Quantum bond vibrations in [14]annulene, C₁₄H₁₄

In a Su–Schrieffer–Heeger model without Coulomb terms, 14 π electrons in all, each of spin ½, move on 14 carbon atoms, bonded along 1–2–3–4–5–6–7–8–9–10–11–12–13–14–1. The one-electron matrix h has −t on each of the 14 bonds, and each t is the coordinate of its own untruncated oscillator, with the potential (t − 1)²/κ and the quantum ω. In units of an unstrained bond's hopping, κ = 0.5 and ω = 0.05. Enclose the ground energy E, counted from the free oscillators' zero-point energy.

Bounds are rounded outwards (lower ones down, upper ones up), and both terms of a bond's energy are rounded so as to lower it. The tables' gaps come from the printed numbers.

At t = 1, det(x + h) = (x − 2)(x + 2)(x³ + x² − 2x − 1)²(x³ − x² − 2x + 1)². The occupied Hückel levels are −2.000, −1.802, −1.802, −1.247, −1.247, −0.445, −0.445, which give −17.976. A Lewis structure that doubles 1–14, 2–3, 4–5, 6–7, 8–9, 10–11, 12–13, at t = 1.5, gives E ≤ −7·2.5 = −17.5.

At any geometry the electrons' energy is at least −tr|X|, with X = h − μ, and tr|X| ≤ tr(A + XA⁻¹X)/2 for every matrix A > 0. That is quadratic in the t's, so H lies above a set of softened harmonic oscillators. For μ = 0 and a diagonal A, each atom adds −A/2. A bond gains −ct², with c the mean of 1/A on its two atoms, and its ground energy is −c/(1 − κc) + (ω/2)(√(1 − κc) − 1).
A = 1.9, as in McClelland's bound, gives E ≥ −14·0.95 − 14(0.7143 + 0.0036) = −23.3506.

From above, relaxing the bonds to t = 1 + κp, with p the bond order, moves the levels to −2.64, −2.38, −2.38, −1.65, −1.65, −0.59, −0.59, at an elastic cost of 2.885. From the unrounded levels, that determinant gives E ≤ −20.860, and mixing in states with one phonon and one electron–hole pair gives E ≤ −20.881 (20 ms). The unrounded levels' HOMO–LUMO gap goes from 0.890 to 1.176. The tables give upper minus lower bound relative to the upper bound's gain over Hückel, here 2.905. The choice A = |X|, with μ at the Fermi level, makes the inequality exact at one geometry. At the relaxed one its diagonal is 1.70, 1.70, 1.70, 1.70, 1.70, 1.70, 1.70, 1.70, 1.70, 1.70, 1.70, 1.70, 1.70, 1.70. The first row is worked above, and each later bound is a separate certificate with a full matrix A.
A | E ≥ | gap
a number | −23.3506 | 85%
|X| with every t ≈ 1.32 | −20.946 | 2.2%
|X| at the relaxed geometry | −20.946 | 2.2%
optimized (4 ms) | −20.945 | 2.2%

At the relaxed geometry the comparison potential touches the true one and is convex, so for classical nuclei that geometry is the global minimum (to 10⁻⁶ in energy). The optimized A leaves frequencies of 0.65, 0.66, 0.66, 0.70, 0.70, 0.74, 0.74, 0.79, 0.79, 0.83, 0.83, 0.86, 0.86, 0.87 times ω. Against the determinant it loses 0.085, 0.87% of that in the potential's minimum and 99.13% in zero-point energy, while the phonon admixture gains 0.021. Uncertified:
bonds | Hückel p | relaxed t | mean t in the lower bound
1–2, 1–14, 2–3, 3–4, 4–5, 5–6, 6–7, 7–8 and 6 more | 0.64 | 1.32 | 1.32

one change | range of relaxed t | E ≥, relaxed A | E ≥, optimized A | E ≤ | gap
ω = 0.03 | as above | −20.912 | −20.912 | −20.873 | 1.3%
ω = 0.3 | as above | −21.367 | −21.343 | −20.965 | 13%
ω = 0.5 | as above | −21.704 | −21.644 | −21.019 | 21%
ω = 1 | as above | −22.546 | −22.346 | −21.124 | 39%
κ = 0.1 | 1.06 | −18.572 | −18.572 | −18.557 | 2.6%
κ = 0.2 | 1.13 | −19.167 | −19.166 | −19.139 | 2.3%
κ = 0.3 | 1.19 | −19.760 | −19.760 | −19.720 | 2.3%
κ = 1.2 | 1.60 to 1.93 | unstable | −25.090 | −24.942 | 2.1%
κ = 1.5 | 1.58 to 2.28 | unstable | −26.920 | −26.762 | 1.8%